Lehmann's bounds on two ³A₁′ levels of two electrons on six charges 2/3 (centred trigonal bipyramid, R = 2.5 bohr)

Two electrons move in the continuum around fixed point charges: X(2) and X(3) are the poles of a trigonal bipyramid and X(4), X(5) and X(6) its equator, all at a distance R from X(1) at its centre, where R = 2.5. In atomic units Ĥ = h₁ + h₂ + 1/r₁₂, with h = −∇²/2 − (2/3)/r_X(1) − (2/3)/r_X(2) − (2/3)/r_X(3) − (2/3)/r_X(4) − (2/3)/r_X(5) − (2/3)/r_X(6). Energies omit the Coulomb energy among the centres, 5·(4/9)/2.5 + 6·(4/9)/3.536 + 3·(4/9)/4.33 + (4/9)/5 ≈ 2.040. The point group is D3h, with X(1) at (0, 0, 0), X(2) at (0, 0, 2.50) and X(4) at (2.50, 0, 0) and the others placed by symmetry. In the sector ³A₁′ (totally symmetric), the levels are E₀ ≤ E₁ ≤ …, with each multiplet counted once. Enclose the lowest few together.

Energy bounds are rounded outwards (lower ones and ρ down, upper ones up), and certified gaps are rounded up. The height above E₀ and its percentage come from the printed bounds.

The states of h below −0.4 are counted by the eigenvalues above 1 of its Birman–Schwinger kernel. Expanding that in 1224 Sturmians, with a bound on the rest, shows that eigenvalue number 27 is at most 0.957, so there are only 26: 6×a₁′ + 3×a₂″ + 5×e′ + 3×e″ + a₂′. Gaussian orbitals |i⟩ approximate those, and a₂″ + a₁′ + e′ + e″ more, marked °, allow for correlation. Bounds on their residuals prove h ≥ Σ eᵢ|i⟩⟨i| − 0.4(1 − P), where P projects on all 32. These are the main ones used below, with their radius about the centre of charge, their mean inverse distance from each kind of centre (which shows where they sit) and their e:

orbital | √⟨r²⟩ | ⟨1/r_X(1)⟩ | ⟨1/r_X(2)⟩ | ⟨1/r_X(4)⟩ | e
1a₁′ | 1.88 | 0.81 | 0.40 | 0.40 | −1.5150
1e′ | 2.77 | 0.43 | 0.30 | 0.45 | −1.1034
2a₁′ | 3.22 | 0.40 | 0.52 | 0.30 | −0.9017
3a₁′ | 3.4 | 0.53 | 0.28 | 0.37 | −0.8701
2e′ | 3.6 | 0.33 | 0.26 | 0.33 | −0.7381
4a₁′ | 5.5 | 0.28 | 0.22 | 0.25 | −0.5287
5a₁′ | 5.7 | 0.24 | 0.22 | 0.21 | −0.4851
6a₁′ | 6.2 | 0.21 | 0.21 | 0.20 | −0.4590
7a₁′° | 4.8 | 0.64 | 0.27 | 0.39 | −0.2701

Without repulsion a configuration has its bare energy, the sum of its e. A state with an electron outside P is only known to lie above −1.5150 − 0.4 = −1.9150, a ceiling on every bound from these orbitals. Bazley's projection restores part of the repulsion: by Cauchy–Schwarz, 1/r₁₂ is at least the operator that is (Q r₁₂ Q)⁻¹ on a set Q of configurations and 0 elsewhere, so that replacement lowers every level.

Alone in Q, a configuration is lifted by 1/⟨r₁₂⟩, which is less than its true ⟨1/r₁₂⟩, while the others stay at their bare energies. The lowest few are:

sector | configuration | bare | ⟨r₁₂⟩ | bare + 1/⟨r₁₂⟩ | ⟨1/r₁₂⟩
³A₁′ | 1a₁′ 2a₁′ | −1.5150 − 0.9017 = −2.4167 | 3.530 | −2.13 | 0.322
³A₁′ | 1a₁′ 3a₁′ | −1.5150 − 0.8701 = −2.3851 | 3.657 | −2.11 | 0.313
³A₁′ | 1a₁′ 4a₁′ | −1.5150 − 0.5287 = −2.0437 | 5.460 | −1.86 | 0.222
³A₁′ | 1a₁′ 5a₁′ | −1.5150 − 0.4851 = −2.0001 | 5.638 | −1.82 | 0.211
³A₁′ | 1a₁′ 6a₁′ | −1.5150 − 0.4590 = −1.9740 | 6.060 | −1.81 | 0.197
³A₁′ | 1e′ 2e′ | −1.1034 − 0.7381 = −1.8415 | 4.929 | −1.64 | 0.229
³A₁′ | 1a₁′ 7a₁′° | −1.5150 − 0.2701 = −1.7851 | 4.487 | −1.56 | 0.319

That projection supplies a ρ ≤ Eₙ. Take the lowest n Ritz functions ψ of K correlated Gaussians, with upper bounds λ and residuals r = (Ĥ − λ)ψ. If their matrix of (Ĥ − x)(Ĥ − ρ) has k negative eigenvalues, then at least k levels lie between x and ρ, so Eₙ₋ₖ > x. That is Lehmann's bound. Even with half its kinetic energy, h is certified to stay above −1.83. So with T the electrons' kinetic energy and any s > 0, Ĥ + c ≥ (T + s)/2 for c = 3.66 + s/2. Dividing the product by Ĥ + c gives a weighted bound, in which (ρ + c)μ takes the place of ‖r‖² when x is near λ, for a certified μ ≥ 2⟨r|(T + s)⁻¹|r⟩. For comparison, "one by one" estimates the gap from applying that to single functions from the top down, each taking as its ρ the better of the result for the level above and Bazley's bound on it.

³A₁′ has 7·6/2 (a₁′⊗a₁′) + 4·3/2 (a₂″⊗a₂″) + 6·5/2 (e′⊗e′) + 4·3/2 (e″⊗e″) = 48 configurations. With Q made from the lowest orbitals:

orbitals | size of Q | E₀ ≥ | E₁ ≥ | E₂ ≥
5 | 1 | −2.3851 | −2.1335 | −2.0437
8 | 4 | −2.1322 | −2.1108 | −2.0437
13 | 7 | −2.1304 | −2.1077 | −2.0437
18 | 19 | −2.1256 | −2.1052 | −1.9740
26 | 31 | −2.1247 | −2.1038 | ceiling
28 | 40 | −2.1222 | −2.1013 | ceiling
32 | 48 | −2.1221 | −2.1002 | ceiling

Take n = 2, ρ = −1.915, s = 0.5 and c = 3.91. In brackets is each Ritz value's gap to its weighted lower bound, with both rounded outwards:

K | λ₀ | λ₁ | seconds
4 | −2.082 (0.731) | −2.040 (0.483) | 0.2
8 | −2.094 (0.332) | −2.079 (0.298) | 0.5
16 | −2.108 (0.111) | −2.089 (0.109) | 1.5
32 | −2.1129 (0.0240) | −2.0925 (0.0295) | 5.4
64 | −2.1137 (0.0050) | −2.0935 (0.0050) | 20
128 | −2.1139 (0.0011) | −2.09372 (0.00084) | 85

At K = 128, the certified gaps compare with the estimates from the matrix's diagonal alone:

level | ‖r‖²/(ρ − λ) | unweighted gap | μ(ρ + c)/(ρ − λ) | weighted gap | one by one
E₀ | 0.0192/0.1989 ≈ 0.097 | 0.097 | 0.000103·1.995/0.1989 ≈ 0.0010 | 0.0011 | 0.0097
E₁ | 0.0145/0.17872 ≈ 0.081 | 0.081 | 7.42×10⁻⁵·1.995/0.17872 ≈ 0.00083 | 0.00084 | 0.00083

level | leading configurations (uncertified) | best enclosure | height above E₀
E₀ | 1a₁′ 2a₁′ 93% | [−2.1150, −2.1139] | —
E₁ | 1a₁′ 3a₁′ 92% | [−2.09456, −2.09372] | [0.01934, 0.02128] (±4.8%)